Ising triangular-lattice fragment of five spins with a mode that reaches two spins

With Pauli matrices X, Y, Z, and no cut-off on the quanta, whose energy is the unit,
H = h + a†a + gV(a + a†), g = 0.6,
h = 0.5(X₁ + X₂ + X₃ + X₄ + X₅) + 0.5(Z₁Z₂ + Z₁Z₃ + Z₂Z₃ + Z₃Z₄ + Z₃Z₅ + Z₄Z₅),
V = X₁ + X₂.
Enclose the lowest energy E.

Bounds are rounded outwards (lower ones down, upper ones up). Gaps come from the printed numbers.

h has the lowest level −2.971. With |A|² = A†A, dropping |a + gV|² leaves h − 0.36V² ≥ −4.365, where
V² = 2 + 2X₁X₂.
The bound ignores the commutators
C = [h, V] = i(Y₁Z₂ + Z₁Y₂ + Y₁Z₃ + Y₂Z₃),
D = [V, C] = 4(Y₁Y₂ − Z₁Z₂) − 2(Z₁Z₃ + Z₂Z₃),
C†C = 4 + 2(X₁X₂ + Y₁Y₂ + Z₁Z₃ + Z₂Z₃).

Eigenstates have ⟨[H, Va]⟩ = ⟨(C − V)a − gV²⟩ = 0. Adding cg times this and its adjoint turns the square into |a + g(1 − c)V − gcC|², and leaves h − g²[(1 + c²)V² − c(1 − c)D + c²C†C]. Its lowest level, a lower bound on E for any c, is at least −4.335 at c = 0.03, −4.323 at 0.05, −4.313 at 0.1, −4.334 at 0.15 and −4.380 at 0.2 (near the best of eleven values tried, 10 ms in all). For c = 0.1 the operator is
h − 0.3636V² + 0.0324D − 0.0036C†C = −0.7416 + 0.5(X₁ + X₂ + X₃ + X₄ + X₅) − 0.7344X₁X₂ + 0.1224Y₁Y₂ + 0.3704Z₁Z₂ + 0.428(Z₁Z₃ + Z₂Z₃) + 0.5(Z₃Z₄ + Z₃Z₅ + Z₄Z₅).

The adiabatic bound works with the coordinate q = (a + a†)/2 instead. The zero-point energy of an oscillator of frequency κ gives a†a ≥ (1 − κ²)q² − (1 − κ)/2, and what is left can be minimized at each q. The lowest level of h + 1.2qV is concave in q, so it lies above its chords, and its slope is at most 2.4 in size. At q = −1.4, −1.2, …, 1.4 it is at least −4.25, −3.791, −3.34, −2.899, −2.483, −2.236, −2.549, −2.971, −3.414, −3.868, −4.327, −4.791, −5.258, −5.727, −6.198. With κ = 0.15 the worst piece is −2.901 − 2.355q + 0.9775q² − 0.425, at q ≈ 1.205, so E ≥ −4.745. A finer and wider grid gives −4.744 at κ = 0.15, and a coherent state at q = 1.15 gives E ≤ −4.286.

Ritz gives −3.703 with 1 quantum, −4.034 with 2, −4.256 with 4 and −4.29237 with 8. From below, E ≥ x if every 32×32 pivot Fₙ = h + n − x − (n + 1)g²VFₙ₊₁⁻¹V is positive, where a completed square shows Fₙ ≥ n/2 for large n. With that and Ritz at 21 quanta, E is in [−4.2924771, −4.2924770] (60 ms). Relative to the shift from h's level (≈ 1.32) the gaps are 5.5% (square), 1.6% (commutator) and 34% (adiabatic).

uncertified means | h | V² | D | C†C
lowest level at c = 0 | −2.95 | 3.92 | 3.39 | 6.01
at c = 0.1 | −2.93 | 3.92 | 1.92 | 5.54
Ritz state, with ⟨a†a⟩ ≈ 1.4 | −2.91 | 3.93 | 1.58 | 5.51

As g varies, with the lower bounds on the left:
g | square | commutator (c) | adiabatic (κ) | E | coherent state
0.15 | −3.057 | −3.052 (0.15) | −3.270 (0.7) | [−3.049, −3.048] | −3.045
0.3 | −3.315 | −3.298 (0.1) | −3.638 (0.45) | [−3.287, −3.286] | −3.280
0.45 | −3.750 | −3.716 (0.1) | −4.116 (0.3) | [−3.698, −3.697] | −3.690
0.6 | −4.365 | −4.313 (0.1) | −4.744 (0.15) | [−4.293, −4.292] | −4.286
0.9 | −6.141 | −6.063 (0.05) | −6.524 (0.1) | [−6.045, −6.044] | −6.041
1.2 | −8.645 | −8.555 (0.03) | −9.026 (0.05) | [−8.538, −8.537] | −8.536